Quantum Max Cut on a graph with 10 vertices and 20 edges, with weights

On 10 qubits, hᵢⱼ = (1 − SWAPᵢⱼ)/2 projects on a singlet. Bound the top eigenvalue λ of Σ w hᵢⱼ over the 20 edges:
w = 2 on 1–2, 2–4, 2–7, 3–6, 4–5, 4–9, 6–7, 6–9, 7–8, 9–10
w = 1 on 1–6, 1–9, 2–3, 2–10, 3–4, 4–8, 5–6, 5–7, 7–10, 8–9

Bounds are rounded outwards (lower ones down, upper ones up). Percentages come from the printed bounds, and the share of λ that the matching achieves is rounded down.

Any state's score bounds λ from below. A maximum cut, {1,4,6,8,10} | {2,3,5,7,9}, misses 1–6, 2–3, 2–7, 4–8, 5–7, and scores 24/2 as a product state. Singlets on the matching 1–2, 3–6, 4–5, 7–8, 9–10 leave 1/4 on the other edges, and score 10 + 20/4 = 15.

From above, a star of d edges has Σh ≤ (d+1)/2, so the positive parts of 2⟨h⟩ − 1 form a fractional matching. Its dual, yᵢ + yⱼ ≥ w with y = 2 on {2,4,7,9} and 1 on {3,6} (0 elsewhere), gives λ ≤ (30 + 10)/2 = 20.

Squares of Hermitian operators are nonnegative, and expand by h² = h and {hᵢⱼ, hᵢₖ} = (hᵢⱼ + hᵢₖ − hⱼₖ)/2. Images are under the 10 symmetries generated by (3 10)(4 7)(5 8)(6 9) and (1 3)(2 6)(4 9)(5 10).
  (6 − 4h₁,₂ − (h₂,₃ + h₂,₁₀) − 2(h₂,₄ + h₂,₇))² = 36 − 20h₁,₂ − 6.5(h₂,₃ + h₂,₁₀) − 12(h₂,₄ + h₂,₇) − 2(h₁,₃ + h₁,₁₀ + h₄,₇) − 4(h₁,₄ + h₁,₇) − (h₃,₄ + h₃,₇ + h₄,₁₀ + h₇,₁₀) − 0.5h₃,₁₀, weight 4, 5 images
  (8 − 5h₁,₂ − 2(h₂,₃ + h₂,₄ + h₂,₇ + h₂,₁₀))² = 64 − 35h₁,₂ − 17(h₂,₃ + h₂,₄ + h₂,₇ + h₂,₁₀) − 5(h₁,₃ + h₁,₄ + h₁,₇ + h₁,₁₀) − 2(h₃,₄ + h₃,₇ + h₃,₁₀ + h₄,₇ + h₄,₁₀ + h₇,₁₀), weight 9, 5 images
The weighted sum is ≥ 0, with constant 5×4×36 + 5×9×64 = 3600. Dropping non-edges, each coefficient of −h should reach 201w:
  1–2, 3–6, 4–5, 7–8, 9–10: 4×20 + 9×35 = 395, short by 7 each
  10 edges like 1–6: 4×6.5 + 4×1 + 9×17 + 9×2 = 201
  2–4, 2–7, 4–9, 6–7, 6–9: 2×4×12 + 2×9×17 = 402
Since h ≤ 1, λ ≤ (3600 + 35)/201 < 18.0846.

Diagonalization certifies 16.82502 ≤ λ ≤ 16.82503. Measured from the lower end, the stars are 19% off and these squares 7.5%. At level k of a hierarchy, a semidefinite program finds the best sum of squares of degree-k polynomials in Paulis or swaps:
  Pauli level 1 (7 moments): λ ≤ 23.3853, 39% off
  swap level 1 (81 moments): λ ≤ 16.9309, 0.63% off
  Pauli level 2 (81 moments, 0.1 s): λ ≤ 16.8586, 0.20% off
  swap level 1 plus products of two edges (374 moments, 0.8 s): λ ≤ 16.82503, <0.001% off

Uncertified ⟨h⟩ at swap level 1 (in brackets, the top eigenstate), for one edge of each symmetry class: 0.84 (0.86) on 1–2, 0.37 (0.36) on 1–6, 0.48 (0.47) on 2–4.

Total spin 5 scores 0. For each lower total spin S, the top eigenvalue, and its bound from swap level 1 with ⟨hS²⟩ = S(S+1)⟨h⟩ imposed:
  S = 4, irrep [9,1], dimension 10 − 1 = 9: x/2 ≈ 6.042, where x⁴ − 26x³ + 229x² − 820x + 1025 = 0; bound 6.079
  S = 3, irrep [8,2], dimension 45 − 10 = 35: 10.970; bound 11.343
  S = 2, irrep [7,3], dimension 120 − 45 = 75: 14.066; bound 14.775
  S = 1, irrep [6,4], dimension 210 − 120 = 90: 15.779; bound 16.555
  S = 0, irrep [5,5], dimension 252 − 210 = 42: 16.825; bound 16.920
Only S = 0 has a bound reaching λ.

By the printed squares alone, the matching achieves 15/18.0846 ≥ 82.9% of λ.